A particle in a decomino with three partitions

A B C D E
F G H I J

A to J are unit squares. Walls of zero thickness stand between A and B, between D and I and between E and J. Bound the lowest eigenvalue λ of the continuum −∇² in the lettered region, with ψ = 0 on its walls. How is the kinetic energy shared between the directions?

Bounds, including the ranges in percent, are rounded outwards (lower ones down, upper ones up). Gaps and those ranges come from the printed bounds.

Enlarging the region lowers λ, so the enclosing 5×2 box gives λ ≥ π²(1/25 + 1/4) ≥ 2.862. Rounding it into a disc of the same area 10 also lowers it (Faber–Krahn), so λ ≥ 2.4048²π/10 ≥ 1.816. Along a wall-to-wall chord of length ℓ, the kinetic energy is at least π²/ℓ² per unit probability. Summed over the axis-parallel chords through a point, 1/ℓ² is 1/25 + 1/4 = 29/100 in F, G and H; 1/16 + 1/4 = 5/16 in B and C; 1/25 + 1 = 26/25 in I and J; 1/16 + 1 = 17/16 in D and E; 1/4 + 1 = 5/4 in A. So λ ≥ 29π²/100 ≥ 2.862.

The inscribed 2×2 rectangle BCGH gives λ ≤ π²/2 ≤ 4.935. A better trial state mixes the normalized ground states of three rectangles, each extended by zero: u₁ on BCGH (2×2, level 4.935), u₂ on FGHIJ (5×1, level 10.27) and u₃ on BCDE (4×1, level 10.49). Where they overlap, (∫uᵢuⱼ, ∫∇uᵢ·∇uⱼ) is (0.442, 1.27) for u₁u₂; (0.360, 1.12) for u₁u₃. These are rounded to the safe side, and ψ = 10u₁ + 2u₂ + u₃ has ∫ψ² ≥ 129.88 and ∫|∇ψ|² ≤ 618.27, so λ ≤ 4.761.

Hersch's method gives each shared edge its own number p, and adds p∫ψ² over that edge to the energy on one side and −p∫ψ² on the other, which changes nothing in total. Each square then separates into intervals with these Robin coefficients at their ends (∞ at walls), and λ is at least the lowest square's level. The table gives each interval's two coefficients and its ground state, with rounded constants and coordinates measured within the square, and adds up the exact levels, each rounded down.

square | x ends: ground state | y ends: ground state | level ≥
A | (∞, ∞): sin(πx) | (−2.4, ∞): sinh(2.36(1−y)) | 9.86 − 5.56 = 4.30
B | (∞, −0.1): sin(1.50x) | (−0.3, ∞): sin(1.35(1−y)) | 2.26 + 1.82 = 4.08
C | (0.1, 2.4): sin(1.19(1−x) + 0.46) | (0, ∞): cos(πy/2) | 1.42 + 2.46 = 3.88
D | (−2.4, 2.4): exp(−2.4x) | (∞, ∞): sin(πy) | −5.76 + 9.86 = 4.10
E | (−2.4, ∞): sinh(2.36(1−x)) | (∞, ∞): sin(πy) | −5.56 + 9.86 = 4.30
F | (∞, −1.5): sinh(1.29x) | (∞, 2.4): sin(2.36y) | −1.66 + 5.58 = 3.92
G | (1.5, −0.1): sin(0.914x + 0.55) | (∞, 0.3): sin(1.74y) | 0.83 + 3.03 = 3.86
H | (0.1, 2.4): sin(1.19(1−x) + 0.46) | (∞, 0): sin(πy/2) | 1.42 + 2.46 = 3.88
I | (−2.4, 2.4): exp(−2.4x) | (∞, ∞): sin(πy) | −5.76 + 9.86 = 4.10
J | (−2.4, ∞): sinh(2.36(1−x)) | (∞, ∞): sin(πy) | −5.56 + 9.86 = 4.30

Hence λ ≥ 3.86, set by G. Subdividing tightens this. Each row below uses the optimal p on its grid for the lower bound, and Rayleigh–Ritz with piecewise biquadratic functions for the upper one. Graded parts grow as 1:3:5:… from both ends.

parts per side | numbers p | functions | lower | upper | gap/upper | time
1 | 10 | 21 | 3.93 | 4.40 | 11% | 9 ms
2 equal | 60 | 121 | 4.01 | 4.30 | 6.7% | 20 ms
4 equal | 280 | 561 | 4.09 | 4.26 | 4.0% | 40 ms
8 equal | 1200 | 2401 | 4.155 | 4.241 | 2.0% | 0.1 s
8 graded | 1200 | 2401 | 4.192 | 4.228 | 0.85% | 0.1 s
16 graded | 4960 | 9921 | 4.212 | 4.224 | 0.28% | 0.7 s

The certificate's 3.86 closes 73% of the gap between the chords' 2.862 and the upper bound 4.224.

Let T be the ground state's kinetic energy along the x axis. Multiplying that term by t is the same as dividing lengths along the axis by √t, and the new level is at most 4.224 + (t − 1)T.

t | lower | upper | hence
0.25 | 2.9834 | 2.9877 | T ≤ 1.66
0.64 | 3.659 | 3.672 | T ≤ 1.57
0.81 | 3.925 | 3.941 | T ≤ 1.58
1.21 | 4.500 | 4.523 | T ≥ 1.31
1.44 | 4.805 | 4.832 | T ≥ 1.32
4 | 7.416 | 7.477 | T ≥ 1.06

With 4.212 ≤ λ ≤ 4.224, T is 31% to 38% of λ along x (the best trial state has 34.5%).